Counting the bound states of a well between two plateaus

(a) A particle on the line has H = −d²/dx² + V with V = 4 tanh⁴x − (1/2) tanh x (ħ²/2m = 1). How many levels E₀ < E₁ < … lie below the continuum? Also enclose the highest of them.
(b) As in (a), with V = 4 tanh⁴x − 4 tanh x.

Bounds are rounded outwards (lower ones down, upper ones up). Gaps and percentages come from the rounded numbers as printed.

(a) Put t = tanh x ∈ (−1, 1), so that t′ = 1 − t² and V = 4t⁴ − t/2, which tends to 9/2 on the left and 7/2 on the right. The continuum starts at 7/2, which is also the min–max value of any level that doesn't exist.

The Rosen–Morse potential V₀ = 204t²/25 − 12t/25 has levels eₙ = 204/25 − (12/5 − n)² − (36/625)/(12/5 − n)² while 12/5 − n > √6/5, and a continuum from 192/25. Since
  V − V₀ + 209/50 = 4t⁴ − 204t²/25 − t/50 + 209/50 = (1 − t)[(t + 1)[4(t + 1)(1 − t) + 4/25] + 1/50] ≥ 0
min–max gives E₂ ≥ 192/25 − 209/50 = 7/2. So there are at most two levels.

Take φ = e^(x/4) (sech x)^(3/4) and the orthogonal χ = (t − 1/3)φ. Matrix elements are taken as (g, Hh) = ∫(g′h′ + Vgh). Averaging over the normalized φ², (n + 3/2)⟨tⁿ⁺¹⟩ = n⟨tⁿ⁻¹⟩ + (1/2)⟨tⁿ⟩, so ⟨t⟩ = 1/3, ⟨t²⟩ = 7/15, ⟨t³⟩ = 9/35, ⟨t⁴⟩ = 107/315, ⟨t⁵⟩ = 151/693 and ⟨t⁶⟩ = 835/3003. Then
  (φ, Hφ) = ⟨4t⁴ + 9t²/16 − 7t/8 + 1/16⟩ = 428/315 + 21/80 − 7/24 + 1/16 = 877/630
  (φ, Hχ) = ⟨4t⁵ − 4t⁴/3 + 21t³/16 − 21t²/16 − 19t/48 + 11/48⟩ = 604/693 − 428/945 + 27/80 − 49/80 − 19/144 + 11/48 = 2504/10395
  (χ, Hχ) = ⟨4t⁶ − 8t⁵/3 + 505t⁴/144 − 9t³/4 − 21t²/8 + 31t/36 + 121/144⟩ = 3340/3003 − 1208/2079 + 10807/9072 − 81/140 − 49/40 + 31/108 + 121/144 = 84824/81081
  ‖χ‖² = ⟨t² − 2t/3 + 1/9⟩ = 7/15 − 2/9 + 1/9 = 16/45
The Ritz values solve (E − 877/630)(E − 53015/18018) = 391876/2401245, so E₀ ≤ 65081/30030 − √((4988/6435)² + 391876/2401245) < 1.294 and E₁ ≤ 65081/30030 + √((4988/6435)² + 391876/2401245) < 3.042. That is below 7/2, so the count is exactly two.

The Rosen–Morse potential V₀ = 6t² − t/2 has levels eₙ = 6 − (2 − n)² − (1/16)/(2 − n)² while 2 − n > 1/2, and a continuum from 11/2. Since
  V − V₀ + 9/4 = 4t⁴ − 6t² + 9/4 = 4(t² − 3/4)² ≥ 0
min–max gives E₁ ≥ 79/16 − 9/4 = 43/16.

So 2.687 ≤ E₁ ≤ 3.042, a gap of 75% of its binding energy (0.473). Numerically (uncertified) E₁ ≈ 3.0274. On the same scale the lower bound misses it by 72%, and the upper by 3.1%.

(b) Put t = tanh x ∈ (−1, 1), so that t′ = 1 − t² and V = 4t⁴ − 4t, which tends to 8 on the left and 0 on the right. The continuum starts at 0, which is also the min–max value of any level that doesn't exist.

The Rosen–Morse potential V₀ = 204t²/25 − 4t has levels eₙ = 204/25 − (12/5 − n)² − 4/(12/5 − n)² while 12/5 − n > √2, and a continuum from 104/25. Since
  V − V₀ + 104/25 = 4t⁴ − 204t²/25 + 104/25 = (1 − t²)(104/25 − 4t²) ≥ 0
min–max gives E₁ ≥ 104/25 − 104/25 = 0. So there is at most one level.

Take ψ = φ = e^(3x/2) (sech x)^(13/6), so that ψ′/φ = 3/2 − 13t/6. Averaging over the normalized φ², (n + 13/3)⟨tⁿ⁺¹⟩ = n⟨tⁿ⁻¹⟩ + 3⟨tⁿ⟩, so ⟨t⟩ = 9/13, ⟨t²⟩ = 15/26 and ⟨t⁴⟩ = 108/247. Then
  kinetic = ⟨169t²/36 − 13t/2 + 9/4⟩ = 65/24 − 9/2 + 9/4 = 11/24
  potential = ⟨4t⁴ − 4t⟩ = 432/247 − 36/13 = −252/247
and E₀ ≤ 11/24 − 252/247 = −3331/5928 < −0.561. That is below 0, so the count is exactly one.

For real W(x), integrating ‖ψ′ + Wψ‖² by parts gives H = A†A + U, with A = d/dx + W and U = V + W′ − W². As A†A ≥ 0, E₀ ≥ inf U, and a number lies under U if the difference can be written with no negative term. With W = kt² + bt + a, U = (4 − k²)t⁴ − (2bk + 2k)t³ − (2ak + b² + b)t² + (−2ab + 2k − 4)t + b − a², and inf U is largest near a = −1.15, b = 0.684 and k = 1.23. For W = 7t²/6 + 3t/4 − 7/6,
  W′ = −7t³/3 − 3t²/4 + 7t/3 + 3/4 and W² = 49t⁴/36 + 7t³/4 − 311t²/144 − 7t/4 + 49/36
  U = 95t⁴/36 − 49t³/12 + 203t²/144 + t/12 − 11/18
  U + 33/50 = (95/36)(t² − 147t/190 − 1/20)² + (29/336)(t − 7/10)² + 737t²/95760 ≥ 0
so E₀ ≥ −33/50 = −0.66.

So −0.660 ≤ E₀ ≤ −0.561, a gap of 17% of its binding energy. Numerically (uncertified) E₀ ≈ −0.5774. On the same scale the lower bound misses it by 14%, and the upper by 2.8%.